Free energy of the Ising antiferromagnet on the CdSO₄ net with two types of bond

The infinite CdSO₄ net has sites A and B in each cell (x,y,z). With a bare letter meaning cell 0, the bonds of type 1 are the translates of A–A(0,1,0), A–B and B–B(1,0,0); those of type 2 are the translates of A–B(0,0,−1). Each site has a spin + or −, and δᵢⱼ is 1 for equal spins and 0 otherwise. The Boltzmann weight has a factor (4/5)^δᵢⱼ for each bond of type 1 and (1/4)^δᵢⱼ for each bond of type 2. Up to a shift of the energy's zero, that is H = −ΣJσᵢσⱼ with βJ₁ = −0.112 and βJ₂ = −0.693. Z sums these weights on a box of N sites with free boundaries. Bound p = lim (ln Z)/N, which is −βf per site.

Bounds are rounded outwards (lower ones down, upper ones up). Gaps and percentages come from the printed numbers, unless stated otherwise.

Label sublattices by x + y mod 2, and give the states +, − independent probabilities (1/3, 2/3) on A₀ and B₁; (2/3, 1/3) on A₁ and B₀. By Gibbs–Bogoliubov, p is at least any state's entropy plus its mean log weight, here 0.6365 + (2/3) ln(4/5) + (2/9) ln(1/4), so p ≥ 0.1796.

Order the sites by z, then y, then x, then letter, and write the weight as a product of one factor W per site, which depends on that site and on a few earlier ones, its shield. Summing over the last site turns its W into a number R(shield), and so on backwards, so each site multiplies Z by between min R and max R. Moving a positive factor from some sites in one W to their translates in another leaves p unchanged, and can make R more even. Each site is numbered 0, and its shield 1, 2, … is the first k of its list.
A: A(0,−1,0), B(0,0,−1), B(0,1,−1), B(−1,0,0), B(0,2,−1), B(0,−1,0), B(1,0,−1), B(0,3,−1), B(1,−1,0), B(0,−2,0), A(1,−1,0), B(1,1,−1), B(−1,1,−1), B(2,0,−1)
B: A, B(−1,0,0), B(0,−1,0), B(1,0,−1), B(1,−1,0), B(0,−2,0), A(1,−1,0), B(0,1,−1), B(1,1,−1), B(2,0,−1), B(2,−1,0), B(1,−2,0), B(0,−3,0), B(0,2,−1)
Shield states are listed up to reversing all spins.

With nothing moved, only the sites that interact with site 0 matter.
A: W = (4/5)^δ₀₁ · (1/4)^δ₀₂, so R(++) = 1/5 + 1 = 6/5, R(+−) = 4/5 + 1/4 = 21/20.
B: W = (4/5)^(δ₀₁ + δ₀₂), so R(++) = 16/25 + 1 = 41/25, R(+−) = 2×4/5 = 8/5.
Hence 21/20 × 8/5 ≤ e^(2p) ≤ 6/5 × 41/25, and 0.259 ≤ p ≤ 0.339.

At k = 3, move factors from 1,2 of A to 0,3 of A and 2,3 of A to 3,0 of B.
A: W = (4/5)^δ₀₁ · (1/4)^δ₀₂ · (8/7)^(δ₀₃ − δ₁₂) · (13/12)^δ₂₃, so R(+++) = 13/60 + 91/96 = 559/480, R(++−) = 7/40 + 1 = 47/40, R(+−+) = 32/35 + 1/4 = 163/140, R(+−−) = 13/15 + 13/42 = 247/210.
B: W = (4/5)^(δ₀₁ + δ₀₂) · (12/13)^δ₀₃, so R(+++) = 192/325 + 1 = 517/325, R(++−) = 16/25 + 12/13 = 508/325, R(+−+) = R(+−−) = 48/65 + 4/5 = 20/13.
Hence 163/140 × 20/13 ≤ e^(2p) ≤ 247/210 × 517/325, and 0.291 ≤ p ≤ 0.314.

At k = 4, move factors from 1,2 of A to 0,3 of A; 2,3 of A to 3,0 of B; 2,4 of A to 4,0 of B and 1,2 of B to 0,4 of A.
A: W = (4/5)^δ₀₁ · (1/4)^δ₀₂ · (8/7)^(δ₀₃ − δ₁₂) · (13/12)^δ₂₃ · (93/92)^δ₂₄ · (57/56)^δ₀₄, so R(++++) = 1.181, R(+++−) = 1.182, R(++−+) = 1.191, R(++−−) = 1.193, R(+−++) = 0.931 + 0.250 = 1.181, R(+−+−) = 1.181, R(+−−+) = 1.192, R(+−−−) = 0.8761 + 0.3185 ≈ 1.195.
B: W = (4/5)^(δ₀₁ + δ₀₂) · (12/13)^δ₀₃ · (92/93)^δ₀₄ · (56/57)^δ₁₂, so R(++++) = 0.5742 + 0.9825 ≈ 1.557, R(+++−) = 0.580 + 0.972 = 1.552, R(++−+) = 0.622 + 0.907 = 1.529, R(++−−) = 0.629 + 0.897 = 1.526, R(+−++) = R(+−−−) = 0.731 + 0.800 = 1.531, R(+−+−) = R(+−−+) = 0.7385 + 0.7914 ≈ 1.530.
Hence, rounding outwards, 1.180 × 1.525 ≤ e^(2p) ≤ 1.195 × 1.557, and 0.293 ≤ p ≤ 0.311.

At k = 5, move factors from 1,2 of A to 0,3 of A; 2,3 of A to 3,0 of B; 2,4 of A to 4,0 of B; 1,2 of B to 0,4 of A and 2,3 of B to 0,5 of B.
A: W = (4/5)^δ₀₁ · (1/4)^δ₀₂ · (8/7)^(δ₀₃ − δ₁₂) · (13/12)^δ₂₃ · (67/66)^δ₂₄ · (39/38)^δ₀₄, so R(+++++) = R(++++−) = 0.226 + 0.962 = 1.188, R(+++−+) = R(+++−−) = 1.190, R(++−++) = R(++−+−) = 1.197, R(++−−+) = R(++−−−) = 1.201, R(+−+++) = R(+−++−) = 1.188, R(+−+−+) = R(+−+−−) = 1.189, R(+−−++) = R(+−−+−) = 1.199, R(+−−−+) = R(+−−−−) = 0.880 + 0.322 = 1.202.
B: W = (4/5)^(δ₀₁ + δ₀₂) · (12/13)^δ₀₃ · (66/67)^δ₀₄ · (38/39)^δ₁₂ · (86/85)^(δ₀₅ − δ₂₃), so R(+++++) = 1.530, R(++++−) = 1.535, R(+++−+) = 1.524, R(+++−−) = 1.529, R(++−++) = 1.521, R(++−+−) = 1.524, R(++−−+) = 0.631 + 0.886 = 1.517, R(++−−−) = 1.520, R(+−+++) = 1.536, R(+−++−) = 0.7274 + 0.8094 ≈ 1.537, R(+−+−+) = 1.535, R(+−+−−) = 1.536, R(+−−++) = 1.518, R(+−−+−) = 1.517, R(+−−−+) = 1.519, R(+−−−−) = 1.518.
Hence, rounding outwards, 1.188 × 1.516 ≤ e^(2p) ≤ 1.203 × 1.537, and 0.294 ≤ p ≤ 0.308.

Next, arbitrary moved factors are optimized for each side separately, the lower one by a local search. The upper bound is then the Markov entropy decomposition, which replaces the entropy per site by that of a site given its shield. Gaps are relative to Δ = p − 0.1792, the gain over uniformly random states, which is 0.121 at the midpoint of the best bounds.
k | shield states | p ≥ | p ≤ | gap/Δ | time
2 | 4 | 0.259 | 0.339 | 66% | 0.06 s
3 | 8 | 0.291 | 0.313 | 18% | 0.07 s
4 | 16 | 0.295 | 0.307 | 9.9% | 0.1 s
5 | 32 | 0.2962 | 0.3051 | 7.4% | 0.1 s
6 | 64 | 0.2980 | 0.3031 | 4.2% | 0.1 s
8 | 256 | 0.2991 | 0.3015 | 2.0% | 0.2 s
10 | 1,024 | 0.2995 | 0.3010 | 1.2% | 0.7 s
12 | 4,096 | 0.2997 | 0.3008 | 0.91% | 2 s
14 | 16,384 | 0.29989 | 0.30051 | 0.51% | 27 s

Adding B(0,1,−1) for A and B(0,−1,0) for B at k = 3 divides the gap by 3.6, while adding B(0,2,−1) for A and B(1,−1,0) for B at k = 5 removes 26% of it. The Bethe approximation, 0.30010, is not excluded by the bounds. At k = 8, the upper bound is 0.339 with nothing moved, no better with one-site factors and 0.3015 with pairs, as with all factors. Leaving one site that doesn't interact with site 0 out of a k = 8 shield raises the unrounded upper bound by these shares of Δ: for A, B(0,1,−1) 26%, B(−1,0,0) 4.6%, B(0,2,−1) 1.4%, B(0,−1,0) 1.4%, B(1,0,−1) under 0.001%, B(0,3,−1) 0.042%; for B, B(0,−1,0) 8.6%, B(1,0,−1) 2.5%, B(1,−1,0) 2.0%, B(0,−2,0) 0.89%, A(1,−1,0) 0.31%, B(0,1,−1) 0.92%.

The local distribution that attains the k = 14 upper bound has, uncertified, ⟨δᵢⱼ⟩ = 0.440 on type 1 and ⟨δᵢⱼ⟩ = 0.199 on type 2, against 0.444 and 0.444 in the product state. With the weight (1/4)^(δᵢⱼ) changed to w^(δᵢⱼ), w = 5/22 gives p ≤ 0.29138 and w = 11/40 gives p ≤ 0.31037. As p is convex in ln w, with slope (1/2)⟨δᵢⱼ⟩ on type 2, chords to p ≥ 0.29989 prove 0.178 ≤ ⟨δᵢⱼ⟩ ≤ 0.220, averaged over bonds of type 2.